The anatomy of a DQG certificate for CaCCH with Ca–C1 at 2.8 Å, (7e, 9o)

The model geometry is linear, with these bond lengths in Å: Ca–C1 2.30; C1–C2 1.23; C2–H 1.08. From there Ca–C1 is set to 2.8 Å, the pieces moving rigidly. H is the Coulomb Hamiltonian of 7 electrons in the 9 natural orbitals of a ²A₁ CASSCF/cc-pVDZ solution, with 13 inner orbitals (9 a₁, 2 b₁, 2 b₂) kept full. This finite model is defined by its integrals in double precision, and its lower bounds say nothing about the continuum.

Orbitals (C2v labels; main atomic weights; outer means beyond the valence shells):
1 (a₁): σ(Ca–C1); C1 2p 43%, C1 2s 41%
2 (b₁), 3 (b₂): π(C1–C2); C2 2p 52%, C1 2p 47%
4 (a₁): σ on Ca; Ca 4s 76%, Ca 4p 19%
5 (b₁), 6 (b₂): π*(C1–C2); C1 2p 52%, C2 2p 48%
7 (a₁): partly outer σ
8 (b₁), 9 (b₂): outer π

The determinant Φ with occupations |222100000⟩ and unpaired spins up lies at −753.0021 hartree. E is H's lowest doublet eigenvalue, in millihartree (mEh) from there, and −E will be called the correlation energy. Which spin and symmetry blocks of the D, Q and G conditions carry the lower bound, and which squares hold its slack?

Energy bounds are rounded outwards (lower ones down, upper ones up). The gaps and percentages that follow come from the printed numbers, except the channels' shares in Φ and Ψ, which are rounded to add up to 100%.

⟨H⟩ is linear in the one- and two-electron density matrices (the moments), so its minimum under conditions that every state obeys is a lower bound, here certified in interval arithmetic. The minimizing moments are called the optimum. With annihilators a, occupations n = a†a and their total N, ⟨B†B⟩ ≥ 0 for any linear combination B of monomials aa (D), a†a† (Q) or a†a (G). For aaa (T1) or a†aa (T2), the three-electron terms cancel in ⟨B†B + BB†⟩ ≥ 0. T2′ is ⟨B†B + CC†⟩ ≥ 0, where C is of type a†aa and B adds single annihilators to it. The moments are averaged over the doublet (Φ's and Ψ's below, too), and obey the sum rules ⟨S²⟩ = 3/4 and ⟨X(N − 7)⟩ = 0 for X = 1 or a†a. So the 7 electrons form 15/2 singlet and 27/2 triplet pairs, and the 11 holes 35/2 and 75/2. The singlet operators are P(p,q) = (a_p↑a_q↓ + a_q↑a_p↓)/√2, P(p,p) = a_p↑a_p↓ and C(p,q) = (a†_p↑a_q↑ + a†_p↓a_q↓)/√2, and the triplets are represented by R(p,q) = a_p↑a_q↑ and M(p,q) = a†_p↑a_q↓. Each condition thus splits into a singlet and a triplet channel, which are matrices with a row for each operator.

Full CI (1,524 ²A₁ functions) gives a state Ψ with the leading weights |222100000⟩ 0.916, |211111000⟩ 0.021, |202120000⟩ 0.015, |220102000⟩ 0.015, |022100200⟩ 0.0072, |211100011⟩ 0.0029 and occupations 1.964, 1.931, 1.931, 1.001, 0.062, 0.062, 0.029, 0.009, 0.009. Ψ proves E ≤ −109.401 and is numerically exact, so a lower bound's gap to that is its own slack. DQG gives E ≥ −123.64 in 0.3 s, a gap of 14.239 mEh, or 13% of the correlation energy.

The multipliers found write H − L = Σ w B†B, with L the bound and w ≥ 0 in mEh, up to the sum rules and the spin average. So in Φ the squares add up to −L = 123.64 mEh. These are the largest, with the leading terms of each normalized B (all such details are uncertified).
block | terms of B that annihilate Φ | its other terms | w | ⟨B†B⟩ in Φ | product
G singlet A₁ | 0.47 C(1,7) − 0.44 C(2,5) − 0.44 C(3,6) + … | 0.20 C(4,4) − 0.18 C(1,1) − 0.15 C(5,2) − 0.15 C(6,3) + 0.11 C(7,1) + … | 1027 | 0.061 | 62.6
G singlet A₁ | 0.45 C(2,8) + 0.45 C(3,9) − 0.34 C(2,5) + … | −0.31 C(4,4) − 0.16 C(1,1) + 0.15 C(2,2) + 0.15 C(3,3) − 0.09 C(5,2) + … | 836 | 0.028 | 23.4
Q singlet A₁ | 0.88 P†(1,1) + 0.24 P†(2,2) + 0.24 P†(3,3) + … | 0.10 P†(5,5) + 0.10 P†(6,6) + 0.09 P†(7,7) + 0.04 P†(4,7) + 0.02 P†(8,8) + … | 282 | 0.030 | 8.46
D singlet A₁ | 0.49 P(7,7) + 0.44 P(5,5) + 0.44 P(6,6) + … | 0.12 P(1,1) + 0.08 P(2,2) + 0.08 P(3,3) − 0.03 P(1,4) | 240 | 0.026 | 6.24
That is 81% of the sum.

In Ψ they add up to the gap, and the bound would be exact if every B annihilated Ψ. These are the largest there.
block | terms of B that annihilate Φ | its other terms | w | ⟨B†B⟩ in Ψ | product
G singlet A₁ | 0.47 C(1,7) − 0.44 C(2,5) − 0.44 C(3,6) + … | 0.20 C(4,4) − 0.18 C(1,1) − 0.15 C(5,2) − 0.15 C(6,3) + 0.11 C(7,1) + … | 1027 | 0.0014 | 1.44
G singlet A₁ | 0.45 C(2,8) + 0.45 C(3,9) − 0.34 C(2,5) + … | −0.31 C(4,4) − 0.16 C(1,1) + 0.15 C(2,2) + 0.15 C(3,3) − 0.09 C(5,2) + … | 836 | 0.0014 | 1.17
Q singlet A₁ | 0.88 P†(1,1) + 0.24 P†(2,2) + 0.24 P†(3,3) + … | 0.10 P†(5,5) + 0.10 P†(6,6) + 0.09 P†(7,7) + 0.04 P†(4,7) + 0.02 P†(8,8) + … | 282 | 0.0037 | 1.04
G triplet A₁ | 0.49 M(1,1) − 0.48 M(2,5) − 0.48 M(3,6) + … | 0.09 M(5,2) + 0.09 M(6,3) − 0.04 M(7,1) − 0.03 M(4,1) + 0.02 M(4,4) + … | 299 | 0.0022 | 0.658
That is 30% of the sum.

Each channel's share of those two sums, over all its squares before rounding, and the bound without it:
channel | rows | in Φ | in Ψ | E ≥ without it | factor on the gap
D singlet | 45 | 9% | 12% | −132.4 | ×1.62
D triplet | 36 | 1% | 10% | −130.4 | ×1.47
Q singlet | 45 | 7% | 9% | −130.3 | ×1.47
Q triplet | 36 | < 1% | < 1% | −123.68 | ×1.00
G singlet | 81 | 73% | 51% | −676 | ×39.8
G triplet | 81 | 10% | 18% | −134.8 | ×1.78

Without the G singlet, the optimum violates G, for example on orbitals 2, 3 [π(C1–C2)] and 5, 6 [π*(C1–C2)]. Take B₁ = a†₅↓a₂↓, B₂ = a†₂↑a₅↑ and B₃ = a†₃↑a₆↑.
rounded mean of | Ψ | optimum
B₁†B₁ = n₂↓(1−n₅↓) = n₂↓ − n₂↓n₅↓ | 0.963 | 0.761
B₂†B₂ = (1−n₂↑)n₅↑ = n₅↑ − n₂↑n₅↑ | 0.028 | 0.194
B₃†B₃ = (1−n₃↑)n₆↑ = n₆↑ − n₃↑n₆↑ | 0.028 | 0.194
B₁†B₂ = a†₂↓a₅↓a†₂↑a₅↑ = a†₂↑a†₂↓a₅↓a₅↑ | −0.125 | −0.348
B₁†B₃ = a†₂↓a₅↓a†₃↑a₆↑ = a†₂↓a†₃↑a₆↑a₅↓ | −0.082 | −0.343
B₂†B₃ = a†₅↑a₂↑a†₃↑a₆↑ = −a†₃↑a†₅↑a₆↑a₂↑ | 0.022 | −0.003
For B = B₁ + B₂ + B₃, the last column gives ⟨B†B⟩ = 0.761 + 0.194 + 0.194 − 2×0.348 − 2×0.343 − 2×0.003 = −0.239, against 0.649 in Ψ.

Without the G triplet, the optimum violates G, for example on orbital 1 [σ(Ca–C1)]. For B = a†₁↑a₁↓, B†B = (1−n₁↑)n₁↓ = n₁↓ − n₁↑n₁↓ has the mean 0.006 in Ψ, but −0.017 in that optimum.

Without the D singlet, the optimum violates D, for example on orbitals 4 [σ on Ca] and 7 [partly outer σ]. Take B₁ = a₄↓a₄↑ and B₂ = a₇↓a₇↑.
rounded mean of | Ψ | optimum
B₁†B₁ = n₄↑n₄↓ | 0.002 | 0.016
B₂†B₂ = n₇↑n₇↓ | 0.008 | 0.007
B₁†B₂ = a†₄↑a†₄↓a₇↓a₇↑ | 0.000 | −0.025
In the last column the cross term's size exceeds the Cauchy–Schwarz limit √(0.016×0.007) = 0.011. For B = B₁ + B₂, ⟨B†B⟩ = 0.016 + 0.007 − 2×0.025 = −0.027, against 0.010 in Ψ.

Without the D triplet, the optimum violates D, for example on orbitals 1 [σ(Ca–C1)] and 7 [partly outer σ]. For B = a₇↑a₁↑, B†B = n₁↑n₇↑ has the mean 0.001 in Ψ, but −0.003 in that optimum.

Without the Q singlet, the optimum violates Q, for example on orbital 4 [σ on Ca]. For B = a†₄↑a†₄↓, B†B = (1−n₄↑)(1−n₄↓) = 1 − n₄↑ − n₄↓ + n₄↑n₄↓ has the mean 0.001 in Ψ, but −0.026 in that optimum.

Dropping a single symmetry block of G gives these lower bounds, and factors on the gap.
symmetry | rows | singlet | triplet
A₁ | 27 | −660 (×38.7) | −133.6 (×1.70)
A₂ | 18 | −127.45 (×1.27) | −123.65 (×1.00)
B₁ | 18 | −126.82 (×1.22) | −123.71 (×1.00)
B₂ | 18 | −126.82 (×1.22) | −123.71 (×1.00)

Adding three-index channels to DQG, one at a time:
added | rows | E ≥ | gap closed | seconds
T1 doublet | 240 | −116.89 | 47% | 0.7
T1 quartet | 84 | −122.56 | 7.6% | 0.4
T2′ doublet | 738 | −110.202 | 94% | 4.8
T2′ quartet | 324 | −116.83 | 48% | 1
all four | 1386 | −110.200 | 94% | 6.3